Order of two Bloch levels at H in a hexagonal lattice with space group P6/mmm

A particle in the infinite continuum has H = −∇² + V, with

V = −0.2 C₁ + 0.1 C₂ + 0.1 C₃
C₁ = cos z
C₂ = cos x + cos y + cos(x − y)
C₃ = [cos x + cos y + cos(x − y)] cos 2z

The coordinates are the phases bᵢ·r of the cell's reciprocal basis, so ∇² = ∂x² + ∂x∂y + ∂y² + 0.25∂z², with energies in units of ħ²b₁²/2m. Reciprocal vectors G = (h, j, l) have integer entries, and |G|² = h² + hj + j² + 0.25l².

At Bloch vectors ±k, with k = (1/3, 1/3, 1/2), sector A is even under (x, y, z) → (−x + y, y, z) and (x − y, −y, z), and odd under (−x + y, −x, −z). Sector B is even under (−x, −x + y, z) and (x, y, −z), and odd under (−x + y, y, z). Bound their lowest levels, E_A and E_B, and Δ = E_B − E_A.

Bounds are rounded outwards (lower ones down, upper ones up), and each term in a sum's upper bound is rounded up. Percentages, and bounds on Δ for this V, come from the printed numbers.

Term by term V ≥ −(0.2×1 + 0.1×3 + 0.1×3) = −0.8, and subdividing the cell proves V ≥ v = −0.501.

Sector A has symmetrized waves of kinetic energy 19/48, 43/48, 67/48, …, of which nine are needed.

function | kinetic energy t | mean square
f₁ = [cos(2x/3 − y/3) + cos(x/3 − 2y/3) + cos(x/3 + y/3)] sin(z/2) | 19/48 | 3/4
f₂ = [cos(2x/3 − y/3) + cos(x/3 − 2y/3) + cos(x/3 + y/3)] sin(3z/2) | 43/48 | 3/4
f₃ = [cos(4x/3 − 2y/3) + cos(2x/3 − 4y/3) + cos(2x/3 + 2y/3)] sin(z/2) | 67/48 | 3/4
f₄ = [cos(4x/3 − 2y/3) + cos(2x/3 − 4y/3) + cos(2x/3 + 2y/3)] sin(3z/2) | 91/48 | 3/4
f₅ = [cos(2x/3 − y/3) + cos(x/3 − 2y/3) + cos(x/3 + y/3)] sin(5z/2) | 91/48 | 3/4
f₆ = [cos(5x/3 − 4y/3) + cos(5x/3 − y/3) + cos(4x/3 − 5y/3) + cos(4x/3 + y/3) + cos(x/3 − 5y/3) + cos(x/3 + 4y/3)] sin(z/2) | 115/48 | 3/2
f₇ = [cos(5x/3 − 4y/3) + cos(5x/3 − y/3) + cos(4x/3 − 5y/3) + cos(4x/3 + y/3) + cos(x/3 − 5y/3) + cos(x/3 + 4y/3)] sin(3z/2) | 139/48 | 3/2
f₈ = [cos(4x/3 − 2y/3) + cos(2x/3 − 4y/3) + cos(2x/3 + 2y/3)] sin(5z/2) | 139/48 | 3/4
f₉ = [cos(5x/3 − 4y/3) + cos(5x/3 − y/3) + cos(4x/3 − 5y/3) + cos(4x/3 + y/3) + cos(x/3 − 5y/3) + cos(x/3 + 4y/3)] sin(5z/2) | 187/48 | 3/2

C₁f₁ = −(1/2) f₁ + (1/2) f₂
C₂f₁ = f₁ + f₃ + (1/2) f₆
C₃f₁ = −(1/2) f₂ − (1/2) f₄ + (1/2) f₅ − (1/4) f₇ + (1/2) f₈ + (1/4) f₉
Vf₁ = 0.2 f₁ − 0.15 f₂ + 0.1 f₃ − 0.05 f₄ + 0.05 f₅ + 0.05 f₆ − 0.025 f₇ + 0.05 f₈ + 0.025 f₉

So f₁ has energy θ = 19/48 + 0.2 = 143/240, and squared couplings (after normalization) w₂ = 0.15² = 0.0225, w₃ = 0.1² = 0.01, w₄ = 0.05² = 0.0025, w₅ = 0.05² = 0.0025, w₆ = 0.05²×2 = 0.005, w₇ = 0.025²×2 = 0.00125, w₈ = 0.05² = 0.0025 and w₉ = 0.025²×2 = 0.00125. Orthogonal to f₁, H ≥ t + v ≥ 43/48 − 0.501 = 2369/6000. By the Schur complement, any E below 2369/6000 with Σ w/(t + v − E) ≤ θ − E is a lower bound. At E = 0.3 the sum is 0.0225/(569/6000) + 0.01/(3569/6000) + 0.005/(6569/6000) + 0.005/(9569/6000) + 0.00375/(12569/6000) + 0.00125/(18569/6000) ≤ 0.238 + 0.017 + 0.005 + 0.004 + 0.002 + 0.001 = 0.267, and θ − E = 71/240, so E_A ≥ 0.3. Temple's inequality gives nothing from f₁, since 2369/6000, the bound on the sector's second level, doesn't exceed θ. V averages 0.1 in f₂, so f₁ + u f₂ has energy (143/240 − 0.3 u + (239/240) u²)/(1 + u²), and u = 0.33 gives E_A ≤ 0.55.

Sector B starts at t = 19/48, 43/48, 67/48, …, of which nine are needed.

function | t | mean square
g₁ = [sin(2x/3 − y/3) − sin(x/3 − 2y/3) − sin(x/3 + y/3)] cos(z/2) | 19/48 | 3/4
g₂ = [sin(2x/3 − y/3) − sin(x/3 − 2y/3) − sin(x/3 + y/3)] cos(3z/2) | 43/48 | 3/4
g₃ = [sin(4x/3 − 2y/3) − sin(2x/3 − 4y/3) − sin(2x/3 + 2y/3)] cos(z/2) | 67/48 | 3/4
g₄ = [sin(4x/3 − 2y/3) − sin(2x/3 − 4y/3) − sin(2x/3 + 2y/3)] cos(3z/2) | 91/48 | 3/4
g₅ = [sin(2x/3 − y/3) − sin(x/3 − 2y/3) − sin(x/3 + y/3)] cos(5z/2) | 91/48 | 3/4
g₆ = [sin(5x/3 − 4y/3) + sin(5x/3 − y/3) − sin(4x/3 − 5y/3) − sin(4x/3 + y/3) − sin(x/3 − 5y/3) − sin(x/3 + 4y/3)] cos(z/2) | 115/48 | 3/2
g₇ = [sin(5x/3 − 4y/3) + sin(5x/3 − y/3) − sin(4x/3 − 5y/3) − sin(4x/3 + y/3) − sin(x/3 − 5y/3) − sin(x/3 + 4y/3)] cos(3z/2) | 139/48 | 3/2
g₈ = [sin(4x/3 − 2y/3) − sin(2x/3 − 4y/3) − sin(2x/3 + 2y/3)] cos(5z/2) | 139/48 | 3/4
g₉ = [sin(5x/3 − 4y/3) + sin(5x/3 − y/3) − sin(4x/3 − 5y/3) − sin(4x/3 + y/3) − sin(x/3 − 5y/3) − sin(x/3 + 4y/3)] cos(5z/2) | 187/48 | 3/2

C₁g₁ = (1/2) g₁ + (1/2) g₂
C₂g₁ = g₁ − g₃ + (1/2) g₆
C₃g₁ = (1/2) g₂ − (1/2) g₄ + (1/2) g₅ + (1/4) g₇ − (1/2) g₈ + (1/4) g₉
Vg₁ = −0.05 g₂ − 0.1 g₃ − 0.05 g₄ + 0.05 g₅ + 0.05 g₆ + 0.025 g₇ − 0.05 g₈ + 0.025 g₉

Here θ = 19/48, and w₂ = 0.05² = 0.0025, w₃ = 0.1² = 0.01, w₄ = 0.05² = 0.0025, w₅ = 0.05² = 0.0025, w₆ = 0.05²×2 = 0.005, w₇ = 0.025²×2 = 0.00125, w₈ = 0.05² = 0.0025 and w₉ = 0.025²×2 = 0.00125. E must stay below 43/48 − 0.501 = 2369/6000. At E = 0.329 the sum is 0.0025/(79/1200) + 0.01/(679/1200) + 0.005/(1279/1200) + 0.005/(1879/1200) + 0.00375/(2479/1200) + 0.00125/(3679/1200) ≤ 0.0380 + 0.0177 + 0.0047 + 0.0032 + 0.0019 + 0.0005 = 0.0660, and θ − E = 401/6000, so E_B ≥ 0.329. Temple fails, as 2369/6000 ≤ θ. V averages −0.1 in g₃, so g₁ + u g₃ has energy (19/48 − 0.2 u + (311/240) u²)/(1 + u²), and u = 0.11 gives E_B ≤ 0.385.

So far −0.221 ≤ Δ ≤ 0.085, which leaves the order open. Now let P project on a sector's n functions of least kinetic energy, listed above or not. Ritz's upper bound ignores the rest. Schur's lower bound keeps the couplings to them, but lowers V to −0.501 among them. Aronszajn's lowers W = V + 0.501 ≥ 0 to WP(PWP)⁻¹PW, and also bounds the second level, which Temple's inequality needs.

sector | n | Ritz (upper) | Schur | Aronszajn | Temple | (upper − best lower)/splitting | time
A | 1 | 0.60 | 0.30 | 0.33 | −0.52 | 164% | 4 ms
A | 3 | 0.5393 | 0.5351 | 0.5352 | 0.5240 | 2.5% | 4 ms
A | 8 | 0.53689 | 0.53636 | 0.53636 | 0.53359 | 0.32% | 4 ms
A | 18 | 0.5364509 | 0.5364496 | 0.5364497 | 0.5364349 | 0.00073% | 5 ms
B | 1 | 0.396 | 0.329 | 0.334 | −0.358 | 38% | 3 ms
B | 3 | 0.380 | 0.368 | 0.369 | 0.352 | 6.7% | 2 ms
B | 8 | 0.37240 | 0.37202 | 0.37202 | 0.37040 | 0.23% | 3 ms
B | 18 | 0.3720741 | 0.3720710 | 0.3720710 | 0.3720419 | 0.0019% | 4 ms

Hence −0.1643799 ≤ Δ ≤ −0.1643756, and B is lower. Among all the levels at this k (uncertified), E_A is band 6 and E_B is band 3.

First-order perturbation theory gives Δ = −0.2. Second order gives 143/240 − 0.0225/0.5 − 0.01/1 − 0.005/1.5 − 0.005/2 − 0.00375/2.5 − 0.00125/3.5 ≈ 0.53314 for A, which is provably too low, by about 2.0% of |Δ|. For B it gives 19/48 − 0.0025/0.5 − 0.01/1 − 0.005/1.5 − 0.005/2 − 0.00375/2.5 − 0.00125/3.5 ≈ 0.37314, which is provably too high, by about 0.65% of |Δ|.

With λV in place of V, the two unrounded second-order sums predict Δ ≈ −0.2 λ + 0.04 λ².

λ | predicted | certified Δ
−1 | 0.240 | [0.238, 0.239]
0.25 | −0.0475 | [−0.0476, −0.0475]
0.5 | −0.0900 | [−0.0904, −0.0903]
1 | −0.160 | [−0.165, −0.164]
2 | −0.240 | [−0.290, −0.289]
4 | −0.160 | [−0.567, −0.566]